Width of the second band of the optical superlattice cos 4x − 0.6 cos 6x + 1.5 cos 8x

An atom on the infinite line has H = −d²/dx² + V with V = cos 4x − 0.6 cos 6x + 1.5 cos 8x, of period π, in recoil units. Bound the width of band 2, counting the lowest as 1.

Bounds are rounded outwards (lower ones down, upper ones up). Percentages, and bounds on the width for this V, come from the printed numbers.

V is even, so by Floquet theory gap n lies between the levels aₙ and bₙ that grow out of cos nx and sin nx. Band 2 runs from max(a₁, b₁) to min(a₂, b₂), and bounding all four as below shows that these are a₁ and b₂. Subdividing the period proves V ≥ v = −2.12, against −3.1 from the amplitudes alone.

a₁ is the lowest level among cos x, cos 3x, cos 5x, …, where
V cos x = 0.5 cos 3x + 0.2 cos 5x + 0.45 cos 7x + 0.75 cos 9x
V cos 3x = 0.5 cos x − 0.3 cos 3x + 0.75 cos 5x + 0.5 cos 7x − 0.3 cos 9x + 0.75 cos 11x
V cos 5x = 0.2 cos x + 0.75 cos 3x + 0.5 cos 9x − 0.3 cos 11x + 0.75 cos 13x
Twice the mean of f(H − E)g, for f and g up to cos 5x, is the matrix

  [1 − E, 0.5, 0.2]
  [0.5, 8.7 − E, 0.75]
  [0.2, 0.75, 25 − E]

At E = 0.967 its pivots in Gaussian elimination (exact in sign) are 0.0330, 0.157 and −10.2. As one is negative, min–max gives a₁ < 0.967. On the omitted waves H − E ≥ q² + v − E, where q ≥ 7 is the wave number. So the Schur complement is at least the matrix minus Σ uuᵀ/(q² + v − E), with u each wave's column of couplings. For the lower bound take E = 0.955:

omitted | u | denominator
cos 7x | (0.45, 0.5, 0) | 49 − 2.12 − 0.955 = 45.925
cos 9x | (0.75, −0.3, 0.5) | 81 − 2.12 − 0.955 = 77.925
cos 11x | (0, 0.75, −0.3) | 121 − 2.12 − 0.955 = 117.925
cos 13x | (0, 0, 0.75) | 169 − 2.12 − 0.955 = 165.925

The entries that change are
(1, 1): 0.045 − 0.2025/45.925 − 0.5625/77.925 ≈ 0.0333722
(1, 2): 0.5 − 0.225/45.925 + 0.225/77.925 ≈ 0.4979881
(1, 3): 0.2 − 0.375/77.925 ≈ 0.1951877
(2, 2): 7.745 − 0.25/45.925 − 0.09/77.925 − 0.5625/117.925 ≈ 7.7336314
(2, 3): 0.75 + 0.15/77.925 + 0.225/117.925 ≈ 0.7538329
(3, 3): 24.045 − 0.25/77.925 − 0.09/117.925 − 0.5625/165.925 ≈ 24.0376385

The pivots become 0.0334, 0.303 and 7.49. As none is negative, a₁ ≥ 0.955.

b₂ is the lowest level among sin 2x, sin 4x, sin 6x, …, where
V sin 2x = −0.5 sin 2x + 0.3 sin 4x − 0.25 sin 6x − 0.3 sin 8x + 0.75 sin 10x
V sin 4x = 0.3 sin 2x − 0.75 sin 4x + 0.5 sin 8x − 0.3 sin 10x + 0.75 sin 12x
V sin 6x = −0.25 sin 2x + 0.5 sin 10x − 0.3 sin 12x + 0.75 sin 14x
Up to sin 6x the matrix is

  [3.5 − E, 0.3, −0.25]
  [0.3, 15.25 − E, 0]
  [−0.25, 0, 36 − E]

At E = 3.491 its pivots are 0.00900, 1.76 and −13.9. As one is negative, b₂ < 3.491. For the lower bound take E = 3.482:

omitted | u | denominator
sin 8x | (−0.3, 0.5, 0) | 64 − 2.12 − 3.482 = 58.398
sin 10x | (0.75, −0.3, 0.5) | 100 − 2.12 − 3.482 = 94.398
sin 12x | (0, 0.75, −0.3) | 144 − 2.12 − 3.482 = 138.398
sin 14x | (0, 0, 0.75) | 196 − 2.12 − 3.482 = 190.398

The entries that change are
(1, 1): 0.018 − 0.09/58.398 − 0.5625/94.398 ≈ 0.010500
(1, 2): 0.3 + 0.15/58.398 + 0.225/94.398 ≈ 0.304952
(1, 3): −0.25 − 0.375/94.398 ≈ −0.253973
(2, 2): 11.768 − 0.25/58.398 − 0.09/94.398 − 0.5625/138.398 ≈ 11.758701
(2, 3): 0 + 0.15/94.398 + 0.225/138.398 ≈ 0.003215
(3, 3): 32.518 − 0.25/94.398 − 0.09/138.398 − 0.5625/190.398 ≈ 32.511747

The pivots become 0.0105, 2.90 and 7.60. As none is negative, b₂ ≥ 3.482.

So 2.515 ≤ b₂ − a₁ ≤ 2.536. With other numbers of waves in each sector:

waves | a₁ | b₂ | uncertainty/width | time
1 | [0.944, 1.001] | [3.481, 3.501] | 3.0% | 2 ms
2 | [0.955, 0.968] | [3.4825, 3.4924] | 0.91% | 2 ms
3 | [0.955, 0.967] | [3.4826, 3.4905] | 0.79% | 2 ms
4 | [0.9555, 0.9631] | [3.4826, 3.4889] | 0.55% | 2 ms
5 | [0.955768, 0.955791] | [3.4827998, 3.4828028] | 0.0010% | 2 ms

The width therefore lies in [2.5270088, 2.5270348], about 84% of the free value 4 − 1.

A band's Wannier function is centred on x = 0 if its two edges have the same parity, and on π/2 otherwise (Kohn, Zak). Certified with up to 24 waves, and rounded outwards:

band | bottom | top | centre
1 | a₀ ≥ −0.052 | b₁ ≤ 0.919 | π/2
2 | a₁ ≥ 0.955 | b₂ ≤ 3.483 | π/2
3 | a₂ ≥ 4.436 | a₃ ≤ 8.684 | 0
4 | b₃ ≥ 9.275 | b₄ ≤ 15.248 | 0

Changing one amplitude:

amplitude of cos 8x | width of band 2
−1.5 | [2.50, 2.51]
0 | [2.51, 2.52]
0.75 | [2.52, 2.53]
1.5 | [2.52, 2.53]
3 | [2.52, 2.53]
4.5 | [2.51, 2.52]